40 electrons in a three-dimensional parabolic dot

N = 40 electrons have H = Σ½(pᵢ² + rᵢ²) + ΣV(rᵢⱼ) on ℝ³, in oscillator units, with V = 2/r for each of 780 pair distances r. This is Hooke's atom with ω = 1/4 in atomic units. E is the ground-state energy.

Bounds are rounded outwards (lower ones down, upper ones up), and the constants in the Onsager bound in the safe direction. Gaps come from the printed numbers.

Filling shells gives 2 × 1.5 + 6 × 2.5 + 12 × 3.5 + 20 × 4.5 = 150 for V = 0, of which 148.5 is internal. Keeping fractions x of the internal kinetic energy and y of the trap leaves 148.5√(xy).

Tangent: convexity in r² gives 1/r ≥ 3/(2 × 4.55) − r²/(2 × 4.55³). Over 780 pairs that uses 40 × 2/4.55³ = 0.84929 of the trap, so E ≥ 1.5 + 148.5√0.15071 + 2340/4.55, at least 573.43.

Pairs: give them 0.4 of the kinetic energy and 0.92 of the trap, as 0.8p²/40 + 0.92r²/80 + 2/r each. Its levels are certified to be at least 0.7036 if even and 0.7056 if odd, and the Young diagram [2²⁰] allows the most even pairs, (780 − 360)/2 = 210. So E ≥ 1.5 + 148.5√(0.6 × 0.08) + 210 × 0.7036 + 570 × 0.7056 ≥ 583.98. Giving them everything, as Hall and Post do, yields 581.83.

Onsager: centre a countercharge 40 on the centre of mass, ρ = 0, filling a ball of radius 4.5. Its potential is at least 60(1 − ρ²/60.75)/4.5, and its self-energy is 960/4.5. Spreading each electron in a ball of radius 4.5/∛40 costs at most 0.9∛40/4.5. As field energy is positive, ΣV + 0.87792 × ½Σρᵢ² ≥ 2 × (320.000 − 27.360) up to rounding, so E ≥ 1.5 + 148.5√0.12208 + 585.280, at least 638.66.

From above, take the closed-shell determinant at internal frequency Ω. By relative quanta q, with 1/r in units of √(Ω/2π):
q | pairs | ⟨1/r⟩ | product
0 | 55 | 2 | 110.000
1 | 1035/4 | 4/3 | 345.000
2 | 375/4 | 7/6 | 109.375
3 | 465/2 | 1 | 232.500
4 | 105/2 | 11/12 | 48.125
5 | 315/4 | 5/6 | 65.625
6 | 35/4 | 25/32 | 6.836
The sum is 917.461, so the energy is 1.5 + 74.25(Ω + 1/Ω) + 732.028√Ω, and Ω = 0.32 gives E ≤ 671.39.

Relative to the shift 671.39 − 150, the gaps are 19% for the tangent, 17% for pairs and 6.3% for Onsager, so 638.66 ≤ E ≤ 671.39.

For other N:
N | free | tangent point | tangent bound | radius | Onsager | Ω | upper
20 | 60 | 3.7 | 182.38 | 3.65 | 196.62 | 0.4 | 210.99
39 | 145.5 | 4.5 | 550.15 | 4.45 | 612.04 | 0.32 | 643.89
41 | 155.5 | 4.55 | 597.57 | 4.5 | 666.08 | 0.32 | 699.97
80 | 380 | 5.6 | 1807.22 | 5.55 | 2061.18 | 0.26 | 2136.49